The scattering parameter of the finite-range potential (1 − r)²/r^(3/2) in the d wave, bounded by its Born series

In the continuum in three dimensions, H = −∇² + g v(r) (ħ = 1, mass ½), with v(r) = (1 − r)²/r^(3/2) for r < 1 and v = 0 beyond. At zero energy and ℓ = 2 the radial function R approaches r² − a/r³. How tightly do N Born terms confine a at g = 300 and g = −24, and what changes with ℓ = 3?

Bounds are rounded outwards (lower ones down, upper ones up), as is the limit on the eigenvalues x, but coefficients in formulas go to the nearest. Percentages, except shares of μ, come from the printed numbers.

Expand R/r² = Σ(−g)ⁿfₙ from the free solution f₀ = 1. Later orders are bounded and solve −fₙ₊₁″ − 6fₙ₊₁′/r = v fₙ with fₙ₊₁′(1) = −5fₙ₊₁(1). Then a = m₀g − m₁g² + m₂g³ − …, with mₙ = fₙ₊₁(1).

v f₀ = 1/r^(3/2) − 2/√r + √r
f₁ = 16/75 − 4√r/11 + 8r^(3/2)/39 − 4r^(5/2)/75
m₀ = 16/10725 ≈ 0.001491841
v f₁ = 16/(75r^(3/2)) − 4/(11r) − 32/(75√r) + 400/429 + 16√r/75 − 8872r/10725 + 304r²/975 − 4r³/75
f₂ = 6524/268125 − 64√r/825 + 2r/33 + 128r^(3/2)/2925 − 200r²/3003 − 64r^(5/2)/5625 + 1109r³/32175 − 76r⁴/8775 + 2r⁵/1875
m₁ = 313/16891875 ≈ 0.00001852962
m₂ ≈ 3.963274×10⁻⁷, m₃ ≈ 1.074535×10⁻⁸, m₄ ≈ 3.296587×10⁻¹⁰, m₅ ≈ 1.085519×10⁻¹¹, m₆ ≈ 3.731137×10⁻¹³

These are moments of a positive measure μ on the eigenvalues x of the Birman–Schwinger kernel K = √v (−∇²)⁻¹ √v, and a = ∫ g dμ/(1 + gx). Here Tr K = 16/75 ≈ 0.21333 and Tr K⁵ ≈ 8.7162×10⁻⁸, which exceeds each x⁵, so 0 < x < 1/25. For g > −25, Jensen's inequality for dμ shows that (16g/10725)/(1 + 313g/25200) is below a for repulsion and above it for attraction. For x dμ it gives a ≤ 16g/10725 − (313g²/16891875)/(1 + 0.0213889g). For (1 − 25x)dμ, whose mean is (m₁ − 25m₂)/(m₀ − 25m₁) ≈ 0.00838171, it gives a ≥ 0.00130127g/(1 + 0.00838171g) + 0.000190568g/(1 + g/25). With m₀m₂ − m₁² ≈ 2.4791×10⁻¹⁰, m₀m₃ − m₁m₂ ≈ 8.6866×10⁻¹² and m₁m₃ − m₂² ≈ 4.2032×10⁻¹⁴, the two-point Gauss rule sharpens the first formula to (16g/10725 + 0.0000337431g²)/(1 + 0.0350391g + 0.000169544g²). Decimals are shown rounded, while these formulas, the Born sums and the bounds use unrounded ones. The tables use such rules for N moments, fixing nodes at the ends of the range as needed (Radau, Lobatto), and gaps are relative to a as found by direct integration.

At g = 300 the series diverges, its radius being below m₀/m₁ ≈ 80.51:
N | Born sum | lower | upper | gap
1 | 0.4476 | 0.034 | 0.448 | 276%
2 | −1.220 | 0.094 | 0.320 | 151%
3 | 9.481 | 0.115 | 0.223 | 72%
4 | −77.56 | 0.130 | 0.188 | 39%
5 | 723.5 | 0.138 | 0.170 | 21%
6 | −7190 | 0.1435 | 0.161 | 12%
7 | 74410 | 0.1458 | 0.1550 | 6.1%
Direct integration (uncertified) gives 0.1498, so the upper bound has 66% of the slack at N = 4.

At g = −24 the sector has no bound state, since 24 < 25:
N | Born sum | lower | upper | gap
1 | −0.03580 | −0.896 | −0.0358 | 1150%
2 | −0.04648 | −0.303 | −0.0510 | 338%
3 | −0.05196 | −0.1535 | −0.0577 | 129%
4 | −0.05552 | −0.1178 | −0.0637 | 73%
5 | −0.05815 | −0.1003 | −0.0679 | 43%
6 | −0.06022 | −0.0923 | −0.0714 | 28%
7 | −0.06193 | −0.0862 | −0.0732 | 17%
Direct integration (uncertified) gives −0.0745, so the four-term sum misses by 25% and the Gauss rule by 14%.

With ℓ = 3, R approaches r³ − a/r⁴, R/r³ = Σ(−g)ⁿfₙ, f₀ = 1 and −fₙ₊₁″ − 8fₙ₊₁′/r = v fₙ with fₙ₊₁′(1) = −7fₙ₊₁(1):
v f₀ = 1/r^(3/2) − 2/√r + √r
f₁ = 16/105 − 4√r/15 + 8r^(3/2)/51 − 4r^(5/2)/95
m₀ = 16/33915 ≈ 0.0004717677
v f₁ = 16/(105r^(3/2)) − 4/(15r) − 32/(105√r) + 176/255 + 16√r/105 − 3016r/4845 + 1168r²/4845 − 4r³/95
f₂ = 14468/1187025 − 64√r/1575 + r/30 + 128r^(3/2)/5355 − 88r²/2295 − 64r^(5/2)/9975 + 1508r³/72675 − 292r⁴/53295 + r⁵/1425
m₁ = 523/235030950 ≈ 2.225239×10⁻⁶
m₂ ≈ 2.005484×10⁻⁸, m₃ ≈ 2.449027×10⁻¹⁰
Now Tr K = 16/105 ≈ 0.15238 and Tr K³ ≈ 0.000015843, so 0 < x < 1/39. For g > −39, 0.000450901g/(1 + 0.00374847g) + 0.0000208669g/(1 + g/39) ≤ a ≤ 16g/33915 − (523g²/235030950)/(1 + 0.00901244g). At g = 300 that is 0.0643 ≤ a ≤ 0.0875, around the integrated 0.0750, a gap of 31% instead of 72%. The Gauss rule (16g/33915 + 5.19309×10⁻⁶ g²)/(1 + 0.0157245g + 0.0000316597g²) gives a ≥ 0.0710. Numerically, the largest x is 1/49.78 instead of 1/26.85, and its share of μ 2.0% instead of 7.9%.